The first gap of a non-separable two-dimensional optical lattice, without searching the zone

An atom in the infinite continuum has H = −(∂x² + 0.75∂y²) + V, of period 2π in each coordinate, with

V = −0.6 C₁ − 0.5 C₂ + 0.2 C₃ + 0.2 C₄
C₁ = cos x
C₂ = cos y
C₃ = cos 2y
C₄ = cos 3x cos y

All quantities are dimensionless, and Eₙ(k) is the nth Bloch level. Bound Δ = min E₂(k) − max E₁(k).

Bounds are rounded outwards (lower ones down, upper ones up). Percentages and bounds on Δ come from the printed numbers.

First compare with separable potentials. For factors in [−1, 1], a product falls short of 1 by at most the sum of their shortfalls, and is at most the mean of their squares. Both bounds are exact at the origin:

−1 + cos 3x + cos y ≤ C₄ ≤ 1/2 + (1/4) cos 6x + (1/4) cos 2y
V ≥ V₋ = −0.2 − 0.6 cos x + 0.2 cos 3x − 0.3 cos y + 0.2 cos 2y
V ≤ V₊ = 0.1 − 0.6 cos x + 0.05 cos 6x − 0.5 cos y + 0.25 cos 2y

Their bands are sums of one-dimensional bands, whose edges are periodic or antiperiodic levels. Leaving out the constants:

axis | V₋: band 1 starts above | V₋: band 2 starts above | V₊: band 1 ends below
x | −0.159 | 0.490 | −0.088
y | −0.054 | 0.291 | −0.073

So E₁ ≤ 0.1 − 0.088 − 0.073 = −0.061 and, exciting along y, E₂ ≥ −0.2 − 0.159 + 0.291 = −0.068. These bounds overlap, so they don't decide whether there is a gap.

Next put walls at x, y = ±π. Every Bloch state is allowed by free (Neumann) walls, and every state within hard (Dirichlet) walls obeys any Bloch condition. So at all k, E₂ is at least the second free level N₂, and E₁ at most the first hard level D₁. The box's states separate by parity. Term by term V ≥ −(0.6×1 + 0.5×1 + 0.2×1 + 0.2×1) = −1.5, and subdividing the cell proves V ≥ v = −0.885.

The factor cosⁿ(x/2) vanishes on the walls, and has ⟨−∂x²⟩ = n²/(8n − 4) and ⟨cos hx⟩ = n!²/[(n − h)!(n + h)!]. The product with n = 2 and 1 has kinetic energy 1/3 + 3/16, and ⟨C₁⟩ = 2/3, ⟨C₂⟩ = 1/2, ⟨C₃⟩ = 0 and ⟨C₄⟩ = 0. So D₁ ≤ −0.129, which with the bound from V₋ gives Δ ≥ 0.061.

N₂ is the least of the second all-even free level and the other parities' lowest ones. To see how one is bounded, take the lowest that is odd only in y.

function | kinetic energy t | mean square
f₁ = sin(y/2) | 0.1875 | 1/2
f₂ = cos x sin(y/2) | 1.1875 | 1/4
f₃ = sin(3y/2) | 1.6875 | 1/2
f₄ = cos x sin(3y/2) | 2.6875 | 1/4
f₅ = cos 2x sin(y/2) | 4.1875 | 1/4
f₆ = sin(5y/2) | 4.6875 | 1/2
f₇ = cos 2x sin(3y/2) | 5.6875 | 1/4
f₈ = cos x sin(5y/2) | 5.6875 | 1/4
f₉ = cos 3x sin(y/2) | 9.1875 | 1/4
f₁₀ = cos 3x sin(3y/2) | 10.6875 | 1/4
f₁₁ = cos 4x sin(y/2) | 16.1875 | 1/4
f₁₂ = cos 4x sin(3y/2) | 17.6875 | 1/4

C₁f₁ = f₂
C₂f₁ = −(1/2) f₁ + (1/2) f₃
C₃f₁ = −(1/2) f₃ + (1/2) f₆
C₄f₁ = −(1/2) f₉ + (1/2) f₁₀
Vf₁ = 0.25 f₁ − 0.6 f₂ − 0.35 f₃ + 0.1 f₆ − 0.1 f₉ + 0.1 f₁₀
C₁f₂ = (1/2) f₁ + (1/2) f₅
C₂f₂ = −(1/2) f₂ + (1/2) f₄
C₃f₂ = −(1/2) f₄ + (1/2) f₈
C₄f₂ = −(1/4) f₅ + (1/4) f₇ − (1/4) f₁₁ + (1/4) f₁₂
Vf₂ = −0.3 f₁ + 0.25 f₂ − 0.35 f₄ − 0.35 f₅ + 0.05 f₇ + 0.1 f₈ − 0.05 f₁₁ + 0.05 f₁₂

Orthogonal to f₁ and f₂, H ≥ t + v ≥ 1.6875 − 0.885 = 0.8025. So E = 0.1 is a lower bound if the Schur complement of H − E on f₁ and f₂ is nonnegative. Each other function lowers that by at most the product of its couplings over t + v − E, which leaves 1/2 × [[a, b], [b, c]], with
a = 0.3375 − 0.1225/0.7025 − 0.01/3.7025 − 0.005/8.2025 − 0.005/9.7025 ≥ 0.159
c = 0.66875 − 0.06125/1.7025 − 0.06125/3.2025 − 0.00625/4.7025 − 0.00125/15.2025 − 0.00125/16.7025 ≥ 0.612
b = −0.3
As a > 0 and ac ≥ b², this level is at least 0.1. That is above the −0.068 from V₋.

In large bases of sines and cosines, Ritz's method and a Schur complement, with V ≥ −0.885 on the omitted functions, give:

walls | first function | its energy | lowest level | second level
free | 1 | 0 | [−0.288, −0.287] | [0.777, 0.778]
free | sin(y/2) | 0.4375 | [0.18624, 0.18625] | –
free | sin(x/2) | 0.55 | [0.366, 0.367] | –
free | sin(x/2) sin(y/2) | 0.9875 | [0.844, 0.845] | –
hard | cos(x/2) cos(y/2) | −0.1125 | [−0.16491, −0.16490] | –

So N₂ ≥ 0.18624, from the sin(y/2) level, D₁ ≤ −0.16490, and Δ ≥ 0.35114. Conversely, E₂ ≤ 0.18625 at k = (0, 1/2) and E₁ ≥ −0.16491 at (1/2, 1/2), so Δ ≤ 0.35116. Reflected in the walls, a box's states are Bloch states, and here the walls lose nothing within the precision. Smaller bases, with at least one function for each level, fall short of that upper bound on Δ as follows.

kinetic energy up to | free functions | N₂ ≥ | D₁ ≤ | Δ ≥ | relative shortfall | time
1 | 7 | −0.13 | −0.11 | −0.02 | 106% | 22 ms
2.5 | 13 | 0.173 | −0.162 | 0.335 | 4.6% | 49 ms
5 | 24 | 0.18610 | −0.16411 | 0.35021 | 0.27% | 25 ms
10 | 44 | 0.18621 | −0.16447 | 0.35068 | 0.14% | 25 ms
20 | 82 | 0.18624 | −0.16490 | 0.35114 | 0.0057% | 26 ms

Moving one pair of walls to 0 and 2π gives N₂ ≥ −0.218 and D₁ ≤ 0.418 for x; N₂ ≥ −0.235 and D₁ ≤ 0.256 for y. Each of these fails to separate the bands.